A sum of squares for an Anderson impurity model on a triangle with a tail

The operator cᵢσ removes an electron of spin σ, with nᵢσ = c†ᵢσcᵢσ and nᵢ = nᵢ↑ + nᵢ↓. Summing over both spins, over all sites and over the bonds 1–2, 1–3, 2–3, 3–4, H = −Σ t(c†ᵢσcⱼσ + h.c.) + Σ U nᵢ↑nᵢ↓ + Σ ε nᵢ. There are N particles. Enclose the lowest eigenvalue E₀ for
  t = 1; U = 8 on site 1 and 0 elsewhere; ε = −3 on site 1 and 0 elsewhere; N = 4

Bounds are rounded outwards (lower ones down, upper ones up). Unless stated otherwise, percentages come from the rounded numbers as printed.

The aim is to write the energy as a constant plus squares A†A, whose means cannot be negative. H is unchanged by complex conjugation and ↑ ↔ ↓. Average the ground state over the group that these generate, and write ≃ between operators that then have equal means. Then H ≃ −6n₁↑ − 4c†₁↑c₂↑ − 4c†₁↑c₃↑ − 4c†₂↑c₃↑ − 4c†₃↑c₄↑ + 8n₁↑n₁↓. Take
  A₁ = 2c₁↑ + 4c₂↑ − 8c₃↑ + 5c₄↑ + 3n₁↓c₁↑
    A₁†A₁ = 4n₁↑ + 16n₂↑ + 64n₃↑ + 25n₄↑ + 21n₁↑n₁↓ + (8c†₁↑c₂↑ − 16c†₁↑c₃↑ + 10c†₁↑c₄↑ − 32c†₂↑c₃↑ + 20c†₂↑c₄↑ − 40c†₃↑c₄↑ + 12n₁↓c†₁↑c₂↑ − 24n₁↓c†₁↑c₃↑ + 15n₁↓c†₁↑c₄↑ + h.c.) ≃ 4n₁↑ + 16n₂↑ + 64n₃↑ + 25n₄↑ + 16c†₁↑c₂↑ − 32c†₁↑c₃↑ + 20c†₁↑c₄↑ − 64c†₂↑c₃↑ + 40c†₂↑c₄↑ − 80c†₃↑c₄↑ + 21n₁↑n₁↓ + 24n₁↑c†₁↓c₂↓ − 48n₁↑c†₁↓c₃↓ + 30n₁↑c†₁↓c₄↓
  A₂ = 8c†₁↑ + 6c†₂↑ + 8c†₃↑ + 5c†₄↑ − 3n₁↓c†₁↑
    A₂†A₂ = 189 − 64n₁↑ − 39n₁↓ − 36n₂↑ − 64n₃↑ − 25n₄↑ + 39n₁↑n₁↓ − (48c†₁↑c₂↑ + 64c†₁↑c₃↑ + 40c†₁↑c₄↑ + 48c†₂↑c₃↑ + 30c†₂↑c₄↑ + 40c†₃↑c₄↑ − 18n₁↓c†₁↑c₂↑ − 24n₁↓c†₁↑c₃↑ − 15n₁↓c†₁↑c₄↑ + h.c.) ≃ 189 − 103n₁↑ − 36n₂↑ − 64n₃↑ − 25n₄↑ − 96c†₁↑c₂↑ − 128c†₁↑c₃↑ − 80c†₁↑c₄↑ − 96c†₂↑c₃↑ − 60c†₂↑c₄↑ − 80c†₃↑c₄↑ + 39n₁↑n₁↓ + 36n₁↑c†₁↓c₂↓ + 48n₁↑c†₁↓c₃↓ + 30n₁↑c†₁↓c₄↓
  A₃ = 5c†₁↑ + 2c†₂↑ − 2c†₄↑ − 5n₁↓c†₁↑
    A₃†A₃ = 33 − 25n₁↑ − 25n₁↓ − 4n₂↑ − 4n₄↑ + 25n₁↑n₁↓ − (10c†₁↑c₂↑ − 10c†₁↑c₄↑ − 4c†₂↑c₄↑ − 10n₁↓c†₁↑c₂↑ + 10n₁↓c†₁↑c₄↑ + h.c.) ≃ 33 − 50n₁↑ − 4n₂↑ − 4n₄↑ − 20c†₁↑c₂↑ + 20c†₁↑c₄↑ + 8c†₂↑c₄↑ + 25n₁↑n₁↓ + 20n₁↑c†₁↓c₂↓ − 20n₁↑c†₁↓c₄↓
  A₄ = n₁↑ − 4c†₁↑c₂↑ + 10n₁↑n₁↓
    A₄†A₄ = n₁↑ + 16n₂↑ + 120n₁↑n₁↓ − 16n₁↑n₂↑ − (4c†₁↑c₂↑ + 40n₁↓c†₁↑c₂↑ + h.c.) ≃ n₁↑ + 16n₂↑ − 8c†₁↑c₂↑ + 120n₁↑n₁↓ − 16n₁↑n₂↑ − 80n₁↑c†₁↓c₂↓
  (Σn − 4) ≃ −4 + 2n₁↑ + 2n₂↑ + 2n₃↑ + 2n₄↑, whose mean is 0
Let W = 2A₁†A₁ + 2A₂†A₂ + 6A₃†A₃ + 3A₄†A₄ + 8(Σn − 4), and compare it with the energy term by term:
operator | coefficient in W | in 80H
c†₁↑c₂↑ | 2·16 + 2·(−96) + 6·(−20) + 3·(−8) = −304 | −320
c†₁↑c₃↑ | 2·(−32) + 2·(−128) = −320 | −320
c†₂↑c₃↑ | 2·(−64) + 2·(−96) = −320 | −320
c†₃↑c₄↑ | 2·(−80) + 2·(−80) = −320 | −320
n₁↑n₁↓ | 2·21 + 2·39 + 6·25 + 3·120 = 630 | 640
n₁↑ | 2·4 + 2·(−103) + 6·(−50) + 3 + 8·2 = −479 | −480
c†₁↑c₄↑ | 2·20 + 2·(−80) + 6·20 = 0 | 0
n₂↑ | 2·16 + 2·(−36) + 6·(−4) + 3·16 + 8·2 = 0 | 0
c†₂↑c₄↑ | 2·40 + 2·(−60) + 6·8 = 8 | 0
n₁↑c†₁↓c₂↓ | 2·24 + 2·36 + 6·20 + 3·(−80) = 0 | 0
n₃↑ | 2·64 + 2·(−64) + 8·2 = 16 | 0
n₁↑c†₁↓c₃↓ | 2·(−48) + 2·48 = 0 | 0
n₄↑ | 2·25 + 2·(−25) + 6·(−4) + 8·2 = −8 | 0
n₁↑c†₁↓c₄↓ | 2·30 + 2·30 + 6·(−20) = 0 | 0
n₁↑n₂↑ | 3·(−16) = −48 | 0
1 | 2·189 + 6·33 + 8·(−4) = 544 | 0
So 80H ≃ W − 544 − n₁↑ − 16n₃↑ + 8n₄↑ − 16c†₁↑c₂↑ − 8c†₂↑c₄↑ + 10n₁↑n₁↓ + 48n₁↑n₂↑. As ⟨W⟩ ≥ 0 and products of n's have means in [0, 1] and the other terms in [−½, ½], E₀ ≥ (−544 − 1 − 16 − 8 − 4)/80 = −7.1625.

For an upper bound, fill the orthogonal orbitals (−1, −1, 1, 3) and (3, 3, 3, 1) with both spins. Then γᵢⱼ = ⟨c†ᵢcⱼ⟩ for one spin is the sum of vᵢvⱼ/|v|² over the orbitals v, so γ₁₁ = γ₂₂ = γ₃₃ = γ₁₂ = 17/42, γ₄₄ = 11/14, γ₁₃ = γ₂₃ = 5/21, γ₃₄ = 5/14. By Wick's theorem, ⟨nᵢnⱼ⟩ = γᵢᵢγⱼⱼ − γᵢⱼ², without the last term for opposite spins, so ⟨n₁↑n₁↓⟩ = 289/1764. This gives −4·(17/42) − 8·(5/21) − 4·(5/14) = −104/21 from the hopping, 8·(289/1764) = 578/441 from the interaction and −6·(17/42) = −17/7 from the site terms. So ⟨H⟩ = −2677/441 ≤ −6.0702.

Hence −7.1625 ≤ E₀ ≤ −6.0702, a gap of 22% of the energy that the trial state gains by hopping (4.952). Numerically (uncertified) E₀ ≈ −6.7326, so the upper bound has 61% of the slack. Of the unrounded lower bound's slack in the ground state, in shares rounded to add up, the squares in turn hold 3%, 14%, 7%, 8%, and the leftover terms 68%.